Free energy of a three-state model with exclusions on the square lattice

Each site of the infinite square lattice is in one of the states a, b, c. Nearest neighbours may not form the pair cc, in either order. The states have activities (1, 3, 1). Bound κ = lim Z^(1/N), where Z sums these weights on a rectangle of N sites with free boundaries. The free energy per site is −kT ln κ.

Bounds are rounded outwards (lower ones down, upper ones up), and the gaps between them come from the printed numbers.

Let λₙ and μₙ be the growth factors of Z per row on an open strip and on a cylinder, with rows of n sites. Building Z column by column instead uses a matrix S that is symmetric, because the weights are mirror symmetric. Rayleigh's principle for S, with half of a strip as trial vector, gives κ^(n−m) ≥ λₙ/λₘ for odd m < n, and tr Sⁿ gives κⁿ ≤ μₙ for even n (Calkin–Wilf).

Each growth factor is the top eigenvalue of a transfer matrix T. Rows equivalent under spatial symmetry form one class, as do those joined by a slash, which continue alike. Entry (i, j) sums the weights of all rows of class j that can follow one of class i. Rows that are forbidden, or that nothing can follow, are left out.

Strip of 1, on a, b, c: T = [1 3 1; 1 3 1; 1 3 0] has the characteristic factor x² − 4x − 4, so λ₁ = 2 + 2√2 ≈ 4.8284.
Strip of 2, on aa/ab/bb, ac/bc: T = [16 8; 16 4], so λ₂ = 10 + 2√41 ≈ 22.806. Closing it changes nothing, so μ₂ = λ₂.
Strip of 3, on aaa/aab/aba/abb/bab/bbb, aac/abc/bac/bbc, aca/acb/bcb, cac/cbc: T = [64 32 16 4; 64 16 16 0; 64 32 0 4; 64 0 16 0] maps (47, 40, 41, 34) to (5080, 4304, 4424, 3664), so 4304/40 ≤ λ₃ ≤ 5080/47. Numerically, λ₃ ≈ 107.95.
Cylinder of 3, on aaa/aab/abb/bbb, aac/abc/bbc: T = [64 48; 64 32], so μ₃ = 48 + 16√13 ≈ 105.69.
Strip of 4, on aaaa/aaab/aaba/aabb/abab/abba/abbb/baab/babb/bbbb, aaac/aabc/abac/abbc/baac/babc/bbac/bbbc, aaca/aacb/abca/abcb/acab/acbb/bacb/bbcb, acac/acbc/bcac/bcbc, caac/cabc/cbbc: T = [256 128 128 32 16; 256 64 128 16 0; 256 128 64 16 16; 256 64 64 16 0; 256 0 128 0 0] maps (46, 39, 40, 34, 33) to (23504, 19936, 20400, 17376, 16896), so 20400/40 ≤ λ₄ ≤ 16896/33. Numerically, λ₄ ≈ 510.83.
Cylinder of 4, on aaaa/aaab/aabb/abab/abbb/bbbb, aaac/aabc/abac/abbc/abcb/bbbc, acac/acbc/bcbc: T = [256 256 32; 256 192 16; 256 128 16] maps (45, 39, 34) to (22592, 19552, 17056), so 19552/39 ≤ μ₄ ≤ 22592/45. Numerically, μ₄ ≈ 501.74.

Each eigenvalue lies between a Rayleigh quotient and the largest ratio (Tv)ᵢ/vᵢ of a positive vector (Collatz–Wielandt), and what follows uses those enclosures unrounded, or the exact values. The table takes the best m, and gives the least gap so far in ln κ over the estimated entropy, Δ ≈ 0.831 per site.
n | m | κ ≥ | κ ≤ | gap/Δ | time
2 | 1 | 4.7233 | 4.7756 | 1.3% | <0.01 s
3 | 1 | 4.7282 | – | 1.2% | <0.01 s
4 | 3 | 4.73223 | 4.73281 | 0.015% | <0.01 s
5 | 3 | 4.73227 | – | 0.014% | <0.01 s
6 | 5 | 4.7323136 | 4.7323228 | 0.00023% | <0.01 s
7 | 5 | 4.7323140 | – | 0.00022% | <0.01 s
8 | 7 | 4.73231438 | 4.73231458 | 5.1×10⁻⁶% | 0.07 s
9 | 7 | 4.73231439 | – | 4.8×10⁻⁶% | 0.06 s
10 | 9 | 4.7323143969 | 4.7323144010 | 1.0×10⁻⁷% | 0.7 s

Parity matters here: λ₃/λ₂ = 4.73318 exceeds κ and μ₃^(1/3) = 4.7280 is below κ.

Altogether 1.55441438450 ≤ ln κ ≤ 1.55441438538. With all weights raised to the powers 1 ∓ 0.0001, μ₁₀ gives κ ≤ 4.7319721373 and κ ≤ 4.7326567011. As ln κ is convex in that power, chords to κ ≥ 4.7323143969 bound its slope, the mean log weight per site: 0.723265 ≤ ⟨ln w⟩ ≤ 0.723308. So the entropy has 0.831106 ≤ ln κ − ⟨ln w⟩ ≤ 0.831150.